Delsarte–Yudin bounds for 78 particles on the sphere S³ with the Riesz repulsion 1/√r

N = 78 classical particles lie on the unit sphere in ℝ⁴, and r is the chord between two. The energy E sums 1/√r over all 3003 pairs, and E₀ is its minimum.

Bounds are rounded outwards (lower ones down, upper ones up). Gaps come from the printed bounds, and shares of the gap are rounded so that they add up.

With t = x·y = 1 − r²/2, a pair has f(t) = 1/(2 − 2t)^(1/4). The zonal polynomials of S³ are P₁ = t, P₂ = (4t² − 1)/3, P₃ = 2t³ − t, P₄ = (16t⁴ − 12t² + 1)/5, P₅ = (16t⁵ − 16t³ + 3t)/3, P₆ = (64t⁶ − 80t⁴ + 24t² − 1)/7, … By the addition theorem, each structure factor S_k = 1 + (1/39) Σ_pairs P_k(t) is a sum of squares. For h = Σ c_k P_k,
E = 3042 c₀ − 39 h(1) + Σ_pairs (f − h) + 39 Σ_(k≥1) c_k S_k,
so E₀ ≥ 3042 c₀ − 39 h(1) if h ≤ f and c₁, c₂, … ≥ 0.

Where should h touch f? The uniform moments are ⟨t^j⟩ = 0, 1/4, 0, 1/8, 0, 5/64, 0, 7/128, 0, … If S₁ to S_m vanished, a particle's 77 partners would have Σ t^j = 78⟨t^j⟩ − 1 = −1, 37/2, −1, 35/4, −1, 163/32, −1, 209/64, −1, … up to j = m. Rule m, the Gauss or Radau quadrature for these sums, puts w partners at each root t of a polynomial. As f's derivatives are nonnegative, its Hermite interpolant there is an h ≤ f. Each has c_k ≥ 0, and proves E₀ ≥ 39 Σ w f. The last column is the rule's own 1 + Σ w P_(m+1)(t), which no real configuration can make negative. All entries are calculated from the unrounded t and w.
m | polynomial | t (w) | f(t) | lower bound | S_(m+1)
1 | 77t + 1 | −0.013 (77) | 0.8382 | 2517 | −25
2 | (t + 1)(152t − 35) | −1 (15.22), 0.230 (61.78) | 0.7071, 0.8978 | 2582.7 | −27
3 | 146t² + 6t − 35 | −0.511 (37.91), 0.470 (39.09) | 0.7585, 0.9853 | 2623.5 | −14
4 | (t + 1)(210t² − 58t − 35) | −1 (5.36), −0.293 (42.25), 0.569 (29.4) | 0.7071, 0.7886, 1.038 | 2636.9 | −14
5 | 64t³ + 6t² − 30t − 1 | −0.717 (18.57), −0.033 (37.76), 0.657 (20.67) | 0.7346, 0.8341, 1.098 | 2645.74 | −8.4
6 | (t + 1)(464t³ − 114t² − 174t + 19) | −1 (2.43), −0.558 (24.48), 0.105 (33.54), 0.699 (16.55) | 0.7071, 0.7527, 0.8646, 1.135 | 2649.05 | −8.0
7 | 384t⁴ + 80t³ − 258t² − 30t + 19 | −0.821 (9.8), −0.352 (26.15), 0.234 (27.7), 0.731 (13.36) | 0.7239, 0.7798, 0.8989, 1.167 | 2650.944 | −4.2
8 | (t + 1)(1520t⁴ − 128t³ − 912t² + 48t + 57) | −1 (1.2), −0.715 (13.78), −0.239 (25.55), 0.295 (24.38), 0.743 (12.08) | 0.7071, 0.7349, 0.7970, 0.9177, 1.181 | 2651.486 | −2.0
9 | 368t⁵ + 240t⁴ − 272t³ − 144t² + 33t + 9 | −0.908 (3.91), −0.624 (14.52), −0.183 (23.95), 0.316 (22.89), 0.746 (11.73) | 0.7155, 0.7449, 0.8063, 0.9247, 1.185 | 2651.593 | 4.0
At m = 10, the rule has a root outside (−1, 1). Rule 9 has S₁₁ = 7.1, S₁₂ = −2.9, S₁₃ = −2.3, S₁₄ = 2.2, S₁₅ = 0.31.

For an explicit h of degree 5, round the nodes to −0.7, −0.7, 0, 0, 0.7, 0.7 (doubled where h is tangent). Calculated unrounded and shown to 5 decimals, f's divided differences are
order 0: 0.73643, 0.73643, 0.8409, 0.8409, 1.13622, 1.13622
order 1: 0.1083, 0.14924, 0.21022, 0.42189, 0.94685
order 2: 0.05849, 0.08712, 0.30238, 0.74994
order 3: 0.0409, 0.15376, 0.63937
order 4: 0.08061, 0.34687
order 5: 0.19018
h = 0.73643 + 0.1083(t + 0.7) + 0.05849(t + 0.7)² + 0.0409(t + 0.7)²t + 0.08061(t + 0.7)²t² + 0.19018(t + 0.7)²t²(t − 0.7)
= 0.8409 + 0.21022t + 0.09002t² + 0.06057t³ + 0.21374t⁴ + 0.19018t⁵
= 0.89012 + 0.29994 P₁ + 0.18774 P₂ + 0.12538 P₃ + 0.06679 P₄ + 0.03566 P₅.
Here f − h = (t + 0.7)²t²(t − 0.7)² f⁽⁶⁾(ξ)/720 ≥ 0, h(1) = 1.60563 and E₀ ≥ 2645.1.

Rule 9 violates S₁₂ ≥ 0. Linear programs go further, with h ≤ f proved in interval arithmetic.
degree | k > 9 held at S_k ≈ 0 | nearest shells t (w) with w ≥ 0.01, uncertified | lower bound | next S_k ≤ −0.002 (k ≤ 28) | seconds
12 | 12 | −0.17 (23.14), 0.319 (22.62), 0.747 (11.69) | 2651.601 | S₁₃ = −4.8 | 0.1
13 | 12, 13 | −0.085 (16.2), 0.331 (21.38), 0.748 (11.58) | 2651.623 | S₁₄ = −3.1 | 0.1
14 | 12, 13, 14 | 0.03 (11.2), 0.345 (19.45), 0.748 (11.47) | 2651.639 | S₁₅ = −2.4 | 0.1
15 | 12, 13, 14, 15 | 0.124 (10.88), 0.362 (16.72), 0.749 (11.39) | 2651.650 | S₁₆ = −0.33 | 0.09
28 | 12, 13, 14, 15, 19, 23, 24 | 0.146 (10.79), 0.366 (16), 0.749 (11.37) | 2651.652 | – | 0.1

The best of 1000 numerical descents has, numerically, 4 kinds of site (40 + 24 + 12 + 2), with t from −1 to 0.783. Its verified energy gives 2651.652 ≤ E₀ ≤ 2651.762. Random positions average 2700.62, so the correlation energy (the amount that the upper bound saves) is 48.86. Relative to the correlation energy, the gap is 276% at degree 1, 141% at 2, 58% at 3, 30% at 4, 12% at 5, 5.6% at 6, 1.7% at 7, 0.56% at 8, 0.35% at 9, 0.33% at 12, 0.28% at 13, 0.25% at 14, 0.23% at 15 and 0.23% at 28.

Of the remaining gap of 0.110, Σ (f − h) supplies 46.6% (all shares are uncertified, and from unrounded values). Here the trial's pairs are assigned to the relaxed optimum's nearest shell in t, for the first 7 of 9:
r | partners, relaxed | partners, trial | share of gap
0.708 | 11.4 | 10.97 | 26.1%
1.126 | 16.0 | 17.18 | 18.3%
1.307 | 10.8 | 9.54 | 0.1%
1.506 | 3.23 | 7.08 | under 0.1%
1.577 | 17.5 | 14.87 | 0.1%
1.730 | 5.47 | 5.38 | 0.1%
1.829 | 5.45 | 0.62 | under 0.1%
The S_k supply 53.4%, with 8.5% from those that the next table leaves out. Forbidding P_k at degree 28 adds the last column to the relative gap. A 0 means zero within the solvers' tolerance.
k | c_k | relaxed S_k | trial S_k | share of gap | loss
1 | 0.309 | 0 | 0 | 0% | 814%
2 | 0.209 | 0 | 1.8×10⁻⁵ | 0.1% | 234%
6 | 0.0381 | 0 | 0.0085 | 11.5% | 11%
7 | 0.0191 | 0 | 0 | 0% | 4.6%
8 | 0.00757 | 0 | 0.051 | 13.9% | 0.98%
9 | 0.00183 | 0 | 0 | 0% | 0.12%
10 | 0 | 5.8 | 6.7 | 0% | 0
11 | 0 | 2.3 | 0 | 0% | 0
12 | 0.000468 | 0 | 1.2 | 19.4% | 0.069%

No slack term can exceed the gap, so a ground state has every r ≥ 0.36 (by interval bounds on the last f − h; the trial's least is 0.658) and S₁ ≤ 0.110/(39c₁) ≤ 0.0092, or |Σx| ≤ 0.85.